Free energy of the Ising ferromagnet on a three-dimensional net with coordination 2, 3, 4 and 5

The infinite net has sites A, B, C and D in each cell (x,y,z). The bonds are A–B(−1,0,0), A–D, A–D(0,0,−1), A–D(0,−1,−1), B–C, C–D, C–D(0,−1,0) and their translates, where a bare letter means cell 0. Each site has a spin + or −, and δᵢⱼ is 1 for equal spins and 0 otherwise. The Boltzmann weight has a factor (5/2)^δᵢⱼ for each bond. Up to a shift of the energy's zero, that is H = −ΣJσᵢσⱼ with βJ = 0.458. Z sums these weights on a box of N sites with free boundaries. Bound p = lim (ln Z)/N, which is −βf per site.

Bounds are rounded outwards (lower ones down, upper ones up). Gaps and percentages come from the printed numbers.

Give the states +, − independent probabilities (1/24, 23/24) on A; (1/6, 5/6) on B; (1/11, 10/11) on C; (1/48, 47/48) on D. By Gibbs–Bogoliubov, p is at least any state's entropy plus its mean log weight, here 0.25742 + 1.54502 ln(5/2), so p ≥ 1.6731.

Order the sites by z, then y, then x, then letter, and write the weight as a product of one factor W per site, which depends on that site and on a few earlier ones, its shield. Summing over the last site turns its W into a number R(shield), and so on backwards, so each site multiplies Z by between min R and max R. Moving a positive factor from some sites in one W to their translates in another leaves p unchanged, and can make R more even. Each site is numbered 0, and its shield 1, 2, … is the first k of its list, but always includes those before the semicolon, with which it interacts.
A: B(−1,0,0), D(0,0,−1), D(0,−1,−1); D(0,−1,0), D(0,1,−1), D(1,0,−1), D(1,1,−1), D(1,−1,−1), D(−1,0,0), D(0,2,−1)
B: D(0,−1,0), D(1,0,−1), D(1,−1,−1), A, D(1,−1,0), D(1,1,−1), D(0,1,−1), D(0,0,−1), D(2,0,−1), D(2,1,−1)
C: B, D(0,−1,0); A, D(0,1,−1), D(0,0,−1), D(1,1,−1), D(1,0,−1), D(−1,0,0), D(0,2,−1), D(−1,−1,0)
D: C, A; D(0,−1,0), D(0,1,−1), D(0,0,−1), D(1,1,−1), D(1,0,−1), D(−1,0,0), D(0,2,−1), D(−1,−1,0)
Shield states are listed up to reversing all spins.

With nothing moved, only the sites that interact with site 0 matter.
A: W = (5/2)^(δ₀₁ + δ₀₂ + δ₀₃), so R(+++) = 125/8 + 1 = 133/8, R(++−) = R(+−+) = R(+−−) = 25/4 + 5/2 = 35/4.
B: W = 1, and R = 2 always.
C: W = (5/2)^(δ₀₁ + δ₀₂), so R(++) = 25/4 + 1 = 29/4, R(+−) = 2×5/2 = 5.
D: W = (5/2)^(δ₀₁ + δ₀₂), so R(++) = 25/4 + 1 = 29/4, R(+−) = 2×5/2 = 5.
Hence 35/4 × 2 × 5 × 5 ≤ e^(4p) ≤ 133/8 × 2 × 29/4 × 29/4, and 1.520 ≤ p ≤ 1.867.

At k = 1, move factors from 1,2 of C to 0,1 of B.
A: W = (5/2)^(δ₀₁ + δ₀₂ + δ₀₃), so R(+++) = 125/8 + 1 = 133/8, R(++−) = R(+−+) = R(+−−) = 25/4 + 5/2 = 35/4.
B: W = (3/2)^δ₀₁, and R = 3/2 + 1 = 5/2 always.
C: W = (5/2)^(δ₀₁ + δ₀₂) · (2/3)^δ₁₂, so R(++) = 25/6 + 2/3 = 29/6, R(+−) = 2×5/2 = 5.
D: W = (5/2)^(δ₀₁ + δ₀₂), so R(++) = 25/4 + 1 = 29/4, R(+−) = 2×5/2 = 5.
Hence 35/4 × 5/2 × 29/6 × 5 ≤ e^(4p) ≤ 133/8 × 5/2 × 5 × 29/4, and 1.567 ≤ p ≤ 1.830.

At k = 3, move factors from 1,2 of A to 0,2 of B; 1,3 of A to 0,3 of B; 2,3 of A to 0,3 of D; 1,2 of C to 0,1 of B and 1,2 of D to 0,3 of C.
A: W = (5/2)^(δ₀₁ + δ₀₂ + δ₀₃) · (8/11)^(δ₁₂ + δ₁₃ + δ₂₃), so R(+++) = 6.0105 + 0.3847 ≈ 6.395, R(++−) = R(+−+) = R(+−−) = 4.5455 + 1.8182 ≈ 6.364.
B: W = (11/8)^(δ₀₂ + δ₀₃) · (4/3)^δ₀₁, so R(+++) = 121/48 + 1 = 169/48, R(++−) = R(+−+) = 11/6 + 11/8 = 77/24, R(+−−) = 4/3 + 121/64 = 619/192.
C: W = (5/2)^(δ₀₁ + δ₀₂) · (3/4)^δ₁₂ · (9/7)^δ₀₃, so R(+++) = 675/112 + 3/4 = 759/112, R(++−) = 75/16 + 27/28 = 633/112, R(+−+) = R(+−−) = 45/14 + 5/2 = 40/7.
D: W = (5/2)^(δ₀₁ + δ₀₂) · (11/8)^δ₀₃ · (7/9)^δ₁₂, so R(+++) = 1925/288 + 7/9 = 2149/288, R(++−) = 175/36 + 77/72 = 427/72, R(+−+) = R(+−−) = 55/16 + 5/2 = 95/16.
Hence, rounding outwards, 6.363 × 77/24 × 633/112 × 427/72 ≤ e^(4p) ≤ 6.396 × 169/48 × 759/112 × 2149/288, and 1.632 ≤ p ≤ 1.760.

Next, arbitrary moved factors are optimized for each side separately, the lower one by a local search. The upper bound is then the Markov entropy decomposition, which replaces the entropy per site by that of a site given its shield. Gaps are relative to Δ = p − 1.4949, the gain over uniformly random states, which is 0.204 at the midpoint of the best bounds.
k | shield states | p ≥ | p ≤ | gap/Δ | time
0 | 9 | 1.686 | 1.867 | 89% | 0.2 s
1 | 9 | 1.688 | 1.825 | 67% | 0.2 s
2 | 10 | 1.689 | 1.771 | 40% | 0.2 s
3 | 16 | 1.692 | 1.733 | 20% | 0.2 s
4 | 32 | 1.693 | 1.721 | 14% | 0.2 s
6 | 128 | 1.693 | 1.710 | 8.3% | 0.4 s
8 | 512 | 1.694 | 1.706 | 5.9% | 1 s
10 | 2,048 | 1.6942 | 1.7032 | 4.4% | 18 s

The table's best lower bound uses factors that break the symmetry as the product state does. The symmetric ones found give only 1.677. The Bethe approximation, 1.6932, lies 0.49% of Δ below the best lower bound. At k = 8, the upper bound is 1.867 with nothing moved, no better with one-site factors, 1.708 with pairs, no better with triples and 1.706 with four-site factors, as with all factors.

The local distribution that attains the k = 10 upper bound has, uncertified, ⟨δᵢⱼ⟩ = 0.815, against 0.883 in the product state. With the weight (5/2)^(δᵢⱼ) changed to w^(δᵢⱼ), w = 25/12 gives p ≤ 1.4599 and w = 3 gives p ≤ 1.9788. As p is convex in ln w, with slope (7/4)⟨δᵢⱼ⟩, chords to p ≥ 1.6942 prove 0.73 ≤ ⟨δᵢⱼ⟩ ≤ 0.90, averaged over bonds. For the entropy s = p − (7/4)⟨δᵢⱼ⟩ ln(5/2) that means 0.25 ≤ s ≤ 0.54, out of ln 2 = 0.693.